Density-matrix bounds for propynal (HCCCHO) as C2–C1–H1 bends, (8e, 7o)

The model geometry is planar Cs, with these bond lengths in Å: C1–C2 1.20; C2–C3 1.43; C3–O 1.19; C1–H1 1.05; C3–H2 1.12. Angles: C2–C1–H1 180°, C1–C2–C3 180°, O–C3–C2 126°, H2–C3–C2 112°. From there the angle C2–C1–H1 is set to θ = 90°, 105°, 120°, 135°, 150°, 165° and 180°, the two arms turning rigidly in the molecular plane, so that the dihedral O–C3–C1–H1 is 180°. At each point H is the Coulomb Hamiltonian of 8 electrons in the 7 natural orbitals of a ¹A′ CASSCF/def2-SVP solution, with 10 inner orbitals (10 a′) kept full. This finite model is defined by its integrals in double precision, and its lower bounds say nothing about the continuum.

Orbitals at 165° (Cs labels; main atomic weights):
1 (a′): on O; O 2s 43%, O 2p 38%
2 (a″): π(C–C); C2 2p 42%, C1 2p 31%
3 (a′): in-plane π(C1–C2); C1 2p 50%, C2 2p 48%
4 (a″): π(C3–O); O 2p 53%, C3 2p 22%
5 (a″): π*(C3–O); C3 2p 38%, O 2p 30%, C1 2p 23%
6 (a′): in-plane π*(C1–C2); C2 2p 49%, C1 2p 47%
7 (a″): π*(C–C); C2 2p 40%, C1 2p 29%

E(θ) is H's lowest singlet eigenvalue, in millihartree (mEh) from −189.388 hartree. The correlation energy will mean its depth below the restricted Hartree–Fock solution of H that is reached from Φ, the closed-shell determinant of these orbitals with most weight in that state. How do the lower bounds hold up along this path, and do MP2 or coupled cluster fall below them?

Energy bounds are rounded outwards (lower ones down, upper ones up), and MP2, CCSD and CCSD(T) energies towards E. The bounds' gaps, and the percentages that follow, come from the printed numbers.

⟨H⟩ is linear in the one- and two-electron density matrices (the moments), so its minimum under conditions that every state obeys is a lower bound, here certified in interval arithmetic. The minimizing moments are called the optimum. With annihilators a, occupations n = a†a and their total N, ⟨B†B⟩ ≥ 0 for any linear combination B of monomials aa (D), a†a† (Q) or a†a (G). For aaa (T1) or a†aa (T2), the three-electron terms cancel in ⟨B†B + BB†⟩ ≥ 0. The moments are spin-invariant, and obey the sum rules ⟨X(N − 8)⟩ = ⟨XS_z⟩ = 0 for X = 1 or a†a.

Full CI gives the trial state Ψ (¹A′), which is numerically exact, so the gaps below are the lower bounds' own slack.
θ | natural occupations | weight of Φ | correlation energy | E ≤
90° | 2.00 1.95 1.92 1.92 0.09 0.08 0.05 | 0.90 | 106 | −30.996
105° | 2.00 1.94 1.92 1.91 0.09 0.09 0.05 | 0.89 | 113 | −56.007
120° | 2.00 1.94 1.91 1.91 0.09 0.09 0.05 | 0.89 | 115 | −77.281
135° | 2.00 1.94 1.92 1.92 0.09 0.08 0.05 | 0.89 | 114 | −93.130
150° | 2.00 1.94 1.93 1.92 0.09 0.07 0.05 | 0.90 | 111 | −103.693
165° | 2.00 1.94 1.94 1.92 0.09 0.06 0.05 | 0.90 | 109 | −109.509
180° | 2.00 1.94 1.94 1.92 0.09 0.06 0.05 | 0.90 | 108 | −111.241

Lower bounds, with each gap as a share of the correlation energy:
θ | DQ | DQG | DQG+T1 | DQG+T1+T2
90° | −278 (233%) | −36.50 (5.2%) | −33.11 (2.0%) | −31.521 (0.50%)
105° | −318 (232%) | −61.50 (4.9%) | −58.33 (2.1%) | −56.637 (0.56%)
120° | −341 (229%) | −82.34 (4.4%) | −79.63 (2.0%) | −77.977 (0.61%)
135° | −352 (227%) | −97.70 (4.0%) | −95.43 (2.0%) | −93.851 (0.63%)
150° | −356 (227%) | −107.86 (3.8%) | −105.90 (2.0%) | −104.403 (0.64%)
165° | −356 (226%) | −113.43 (3.6%) | −111.66 (2.0%) | −110.192 (0.63%)
180° | −356 (227%) | −115.10 (3.6%) | −113.39 (2.0%) | −111.912 (0.62%)
mean seconds | 0.07 | 0.1 | 0.3 | 1.8

Next is the DQG optimum, uncertified. An eigenvalue is the least value of a condition's mean square over B with coefficients of norm 1 (– if above −10⁻⁵).
θ | DQG gap | largest difference from Ψ's occupations | T1 eigenvalue | T2 eigenvalue | gap closed by T1
90° | 5.504 | 0.0091 | −0.011 | −0.016 | 62%
105° | 5.493 | 0.0099 | −0.011 | −0.016 | 58%
120° | 5.059 | 0.0090 | −0.0088 | −0.012 | 54%
135° | 4.57 | 0.0076 | −0.0067 | −0.0091 | 50%
150° | 4.167 | 0.0068 | −0.0060 | −0.0081 | 47%
165° | 3.921 | 0.0067 | −0.0057 | −0.0082 | 45%
180° | 3.859 | 0.0067 | −0.0057 | −0.0083 | 44%

At 90°, where the DQG gap is largest in mEh, Ψ has the leading weights |2222000⟩ 0.895, |2202020⟩ 0.023, |2220200⟩ 0.023 (digits are occupations of that point's natural orbitals, in order). The DQG optimum violates T2, for example on orbitals 2 [π(C–C)], 3 [in-plane π(C1–C2)], 6 [in-plane π*(C1–C2)] and 7 [π*(C–C)]. Take B₁ = a†₃↓a₃↑a₂↑ and B₂ = a†₇↓a₆↑a₃↑ (braces are anticommutators).
rounded mean of | Ψ | DQG
{B₁†, B₁} = n₂↑n₃↑(1−n₃↓) + (1−n₂↑)(1−n₃↑)n₃↓ = n₃↓ + n₂↑n₃↑ − n₂↑n₃↓ − n₃↑n₃↓ | 0.0068 | 0.0023
{B₂†, B₂} = n₃↑n₆↑(1−n₇↓) + (1−n₃↑)(1−n₆↑)n₇↓ | 0.0021 | 0.0002
{B₁†, B₂} = −[n₃↑ + (1−n₃↑)]a†₂↑a†₇↓a₆↑a₃↓ = −a†₂↑a†₇↓a₆↑a₃↓ | 0.0020 | 0.0035
In the last column the cross term's size exceeds the Cauchy–Schwarz limit √(0.0023×0.0002) = 0.0007. For B = B₁ − B₂, ⟨B†B + BB†⟩ = 0.0023 + 0.0002 − 2×0.0035 = −0.0045, against 0.0049 in Ψ. Alone, this 2×2 block gives E ≥ −36.45, closing 0.9% of the gap.

That optimum also violates T1, for example on orbitals 2 [π(C–C)], 3 [in-plane π(C1–C2)] and 6 [in-plane π*(C1–C2)]. Take B₁ = a₆↓a₃↑a₂↑ and B₂ = a₆↑a₃↑a₂↓.
rounded mean of | Ψ | DQG
{B₁†, B₁} = n₂↑n₃↑n₆↓ + (1−n₂↑)(1−n₃↑)(1−n₆↓) = 1 − n₂↑ − n₃↑ − n₆↓ + n₂↑n₃↑ + n₂↑n₆↓ + n₃↑n₆↓ | 0.0065 | 0.0028
{B₂†, B₂} = n₂↓n₃↑n₆↑ + (1−n₂↓)(1−n₃↑)(1−n₆↑) | 0.0026 | 0.0015
{B₁†, B₂} = [n₃↑ + (1−n₃↑)]a†₂↑a†₆↓a₆↑a₂↓ = a†₂↑a†₆↓a₆↑a₂↓ | 0.0026 | 0.0049
In the last column the cross term's size exceeds the Cauchy–Schwarz limit √(0.0028×0.0015) = 0.0020. For B = B₁ − B₂, ⟨B†B + BB†⟩ = 0.0028 + 0.0015 − 2×0.0049 = −0.0055, against 0.0039 in Ψ. Alone, this 2×2 block gains next to nothing.

At 165°, Ψ has the leading weights |2222000⟩ 0.901, |2220200⟩ 0.023, |2202020⟩ 0.018. The DQG optimum violates T1, for example on orbitals 2 [π(C–C)], 5 [π*(C3–O)] and 7 [π*(C–C)]. For B = a₇↑a₅↑a₂↑, {B†, B} = n₂↑n₅↑n₇↑ + (1−n₂↑)(1−n₅↑)(1−n₇↑) = 1 − n₂↑ − n₅↑ − n₇↑ + n₂↑n₅↑ + n₂↑n₇↑ + n₅↑n₇↑ has the mean 0.001 in Ψ, but −0.002 in that optimum. Alone, this inequality gives E ≥ −113.39, closing 1.0% of the gap.

That optimum also violates T2, for example on orbitals 3 [in-plane π(C1–C2)], 5 [π*(C3–O)], 6 [in-plane π*(C1–C2)] and 7 [π*(C–C)]. Take B₁ = a†₇↑a₆↑a₃↑ and B₂ = a†₅↑a₆↑a₃↑.
rounded mean of | Ψ | DQG
{B₁†, B₁} = n₃↑n₆↑(1−n₇↑) + (1−n₃↑)(1−n₆↑)n₇↑ = n₇↑ + n₃↑n₆↑ − n₃↑n₇↑ − n₆↑n₇↑ | 0.0020 | −0.0002
{B₂†, B₂} = n₃↑(1−n₅↑)n₆↑ + (1−n₃↑)n₅↑(1−n₆↑) | 0.0018 | −0.0003
{B₁†, B₂} = −[n₃↑n₆↑ − (1−n₃↑)(1−n₆↑)]a†₅↑a₇↑ = (1 − n₃↑ − n₆↑)a†₅↑a₇↑ | −0.0006 | −0.0020
The last column's −0.0003 for B₂ is already impossible, and the cross term makes it worse. For B = B₁ + B₂, ⟨B†B + BB†⟩ = −0.0002 − 0.0003 − 2×0.0020 = −0.0045, against 0.0026 in Ψ. Alone, this 2×2 block gives E ≥ −113.40, closing 0.8% of the gap.

At 180°, Ψ has the leading weights |2222000⟩ 0.902, |2220200⟩ 0.023, |2202020⟩ 0.017. The DQG optimum violates T1, for example on orbitals 2 [π(C–C)], 5 [π*(C3–O)] and 7 [π*(C–C)]. For B = a₇↑a₅↑a₂↑, {B†, B} = n₂↑n₅↑n₇↑ + (1−n₂↑)(1−n₅↑)(1−n₇↑) = 1 − n₂↑ − n₅↑ − n₇↑ + n₂↑n₅↑ + n₂↑n₇↑ + n₅↑n₇↑ has the mean 0.001 in Ψ, but −0.002 in that optimum. Alone, this inequality gives E ≥ −115.06, closing 1.0% of the gap.

MP2, CCSD (iterated from the CISD amplitudes) and CCSD(T) are floating-point values for the same H, on the restricted Hartree–Fock solution that Φ relaxes to.
θ | HOMO–LUMO gap (hartree) | MP2 | CCSD | CCSD(T)
90° | 0.61 | 2.8 | −29.22 | −30.21
105° | 0.60 | −21.7 | −54.25 | −55.13
120° | 0.60 | −44.4 | −75.81 | −76.39
135° | 0.59 | −62.0 | −91.90 | −92.28
150° | 0.59 | −74.1 | −102.61 | −102.89
165° | 0.59 | −81.1 | −108.50 | −108.75
180° | 0.59 | −83.3 | −110.25 | −110.50
All the values shown lie above the upper bounds, and so above E.

One point's lower bound and another's upper bound enclose E(90°) − E(180°), which the trial energies put at 80.245.
conditions | at least | at most | width over that
DQG | −36.50 − (−111.241) = 74.741 | −30.996 − (−115.10) = 84.104 | 12%
DQG+T1 | −33.11 − (−111.241) = 78.131 | −30.996 − (−113.39) = 82.394 | 5.3%
DQG+T1+T2 | −31.521 − (−111.241) = 79.72 | −30.996 − (−111.912) = 80.916 | 1.5%
DQG+T1+T2 proves that 180° is the lowest of these points in this orbital space, whereas DQG+T1 cannot rule out 165°.